Squares of spin sums for a Heisenberg magnet on a graph of seven sites and 13 bonds

Site i has spin sᵢ and spin vector Sᵢ (ħ = 1). Enclose the lowest eigenvalue E₀ of
  (a) H = 3S₁·S₂ + 3S₁·S₃ + S₂·S₄ + 3S₂·S₅ + 3S₂·S₆ + 3S₃·S₅ + 3S₃·S₆ + S₃·S₇ + S₄·S₅ + S₄·S₆ + 2S₄·S₇ + S₅·S₇ + S₆·S₇, with all spins 5/2
  (b) H = 2S₁·S₂ + 2S₁·S₃ + S₂·S₄ + 2S₂·S₅ + 2S₂·S₆ + 2S₃·S₅ + 2S₃·S₆ + S₃·S₇ + S₄·S₅ + S₄·S₆ + 2S₄·S₇ + S₅·S₇ + S₆·S₇, with all spins 5/2

Bounds are rounded outwards (lower ones down, upper ones up). Percentages come from the rounded numbers as printed, and those for product states are rounded up.

(a) Each Sᵢ² is a number, so any diagonal may be added to the matrix of couplings. The diagonal (6, 17/2, 9, 2, 13/2, 13/2, 5/2) makes it positive semidefinite:
  2H + 6S₁² + (17/2)S₂² + 9S₃² + 2S₄² + (13/2)S₅² + (13/2)S₆² + (5/2)S₇² = (3/2)(2S₁ + S₂ + S₃)² + (1/2)(S₂ + 2S₄ + S₅ + S₆ + 2S₇)² + (1/2)(−2S₂ + 2S₃ + S₇)² + (1/18)(9S₂ + S₃ + 5S₅ + 5S₆)² + (49/36)(2S₃ + S₅ + S₆)² + (13/4)(S₅ − S₆)².
So E₀ ≥ −[6·(35/4) + (17/2)·(35/4) + 9·(35/4) + 2·(35/4) + (13/2)·(35/4) + (13/2)·(35/4) + (5/2)·(35/4)]/2 = −1435/8 = −179.375. Not every square can vanish:
  (2S₁ + S₂ + S₃)² ≥ 5. With A = S₁ and B = S₂ + S₃ it equals 2(A + B)² + 2A² − B², which is least when A + B, A and B have the spins 3/2, 5/2 and 4.
  (S₂ + 2S₄ + S₅ + S₆ + 2S₇)² ≥ 3/4. With A = S₂ + S₅ + S₆ and B = S₄ + S₇ it equals 2(A + B)² − A² + 2B², which is least when the spins are 1/2, 1/2 and 0.
  (2S₃ + S₅ + S₆)² ≥ 5. With A = S₃ and B = S₅ + S₆ it equals 2(A + B)² + 2A² − B², which is least when the spins are 3/2, 5/2 and 4.
  (S₅ − S₆)² ≥ 5. With A = S₅ and B = S₆ it equals −(A + B)² + 2A² + 2B², which is least when the spins are 5, 5/2 and 5/2.
This adds [(3/2)·5 + (1/2)·(3/4) + (49/36)·5 + (13/4)·5]/2, and E₀ ≥ −163.9098.

For an upper bound, take coherent spins in a plane, with sites 1 to 7 at 0°, 180°, 180°, 90°, 0°, 0°, 240°. Each bond gives its coupling times sᵢsⱼ times a cosine. Leaving out any zeros, ⟨H⟩ = (75/4)·(−1) + (75/4)·(−1) + (75/4)·(−1) + (75/4)·(−1) + (75/4)·(−1) + (75/4)·(−1) + (25/4)·(1/2) + (25/2)·(−√3/2) + (25/4)·(−1/2) + (25/4)·(−1/2) = −925/8 − 25√3/4 ≤ −126.4503. For classical vectors of lengths sᵢ the same identity gives H ≥ −1025/8, so no product state is more than 1.4% deeper.

To do better, take the state with
  S₂ + S₃ (spin 5) and S₁ + S₅ + S₆ (spin 15/2) coupled to spin 5/2 up, with scalar product −85/2 and ⟨S₁ᶻ⟩ = ⟨S₅ᶻ⟩ = ⟨S₆ᶻ⟩ = 85/42, ⟨S₂ᶻ⟩ = ⟨S₃ᶻ⟩ = −25/14
  the singlet S₄·S₇ = −35/4
In a group of sites at its largest spin p, Sᵢ acts as sᵢ/p times the group's spin, and an inner bond gives sᵢsⱼ. The moments follow from a rule: if spins p and q are coupled to total spin S with Sᶻ = S, the first has the mean z component [S(S+1) + p(p+1) − q(q+1)]/(2S + 2). A bond between separate factors of the state gives ⟨Sᵢᶻ⟩⟨Sⱼᶻ⟩. This gives ⟨H⟩ = 3·(−85/12) + 3·(−85/12) + 3·(−85/12) + 3·(−85/12) + 3·(−85/12) + 3·(−85/12) + 2·(−35/4) = −145.

Hence −163.9098 ≤ E₀ ≤ −145, a gap of 13% of the trial energy's depth below the spectrum's mean (at 0).

(b) The diagonal (4, 11/2, 6, 2, 9/2, 9/2, 5/2) makes the couplings positive semidefinite:
  2H + 4S₁² + (11/2)S₂² + 6S₃² + 2S₄² + (9/2)S₅² + (9/2)S₆² + (5/2)S₇² = (2S₁ + S₂ + S₃)² + (1/2)(S₂ + 2S₄ + S₅ + S₆ + 2S₇)² + (1/2)(−2S₂ + 2S₃ + S₇)² + (1/3)(S₂ + 3S₃ + 2S₅ + 2S₆)² + (5/12)(2S₂ + S₅ + S₆)² + (9/4)(S₅ − S₆)².
So E₀ ≥ −[4·(35/4) + (11/2)·(35/4) + 6·(35/4) + 2·(35/4) + (9/2)·(35/4) + (9/2)·(35/4) + (5/2)·(35/4)]/2 = −1015/8 = −126.875. Also
  (2S₁ + S₂ + S₃)² ≥ 5. With A = S₁ and B = S₂ + S₃ it equals 2(A + B)² + 2A² − B², which is least when the spins are 3/2, 5/2 and 4.
  (S₂ + 2S₄ + S₅ + S₆ + 2S₇)² ≥ 3/4. With A = S₂ + S₅ + S₆ and B = S₄ + S₇ it equals 2(A + B)² − A² + 2B², which is least when the spins are 1/2, 1/2 and 0.
  (2S₂ + S₅ + S₆)² ≥ 5. With A = S₂ and B = S₅ + S₆ it equals 2(A + B)² + 2A² − B², which is least when the spins are 3/2, 5/2 and 4.
  (S₅ − S₆)² ≥ 5. With A = S₅ and B = S₆ it equals −(A + B)² + 2A² + 2B², which is least when the spins are 5, 5/2 and 5/2.
This adds [5 + (1/2)·(3/4) + (5/12)·5 + (9/4)·5]/2, and E₀ ≥ −5641/48 ≥ −117.5209.

For an upper bound, take coherent spins in a plane, with sites 1 to 7 at 0°, 180°, 180°, 90°, 0°, 0°, 240°. Then ⟨H⟩ = (25/2)·(−1) + (25/2)·(−1) + (25/2)·(−1) + (25/2)·(−1) + (25/2)·(−1) + (25/2)·(−1) + (25/4)·(1/2) + (25/2)·(−√3/2) + (25/4)·(−1/2) + (25/4)·(−1/2) = −625/8 − 25√3/4 ≤ −88.9503. For classical vectors the same identity gives H ≥ −725/8, so no product state is more than 1.9% deeper.

To do better, take the state with
  S₁ + S₅ + S₆ (spin 15/2) and S₂ + S₃ (spin 5) coupled to spin 5/2 up, with scalar product −85/2 and ⟨S₁ᶻ⟩ = ⟨S₅ᶻ⟩ = ⟨S₆ᶻ⟩ = 85/42, ⟨S₂ᶻ⟩ = ⟨S₃ᶻ⟩ = −25/14
  the singlet S₄·S₇ = −35/4
This gives ⟨H⟩ = 2·(−85/12) + 2·(−85/12) + 2·(−85/12) + 2·(−85/12) + 2·(−85/12) + 2·(−85/12) + 2·(−35/4) = −205/2 = −102.5.

Hence −117.5209 ≤ E₀ ≤ −102.5, a gap of 15% of the trial energy's depth below the spectrum's mean (at 0).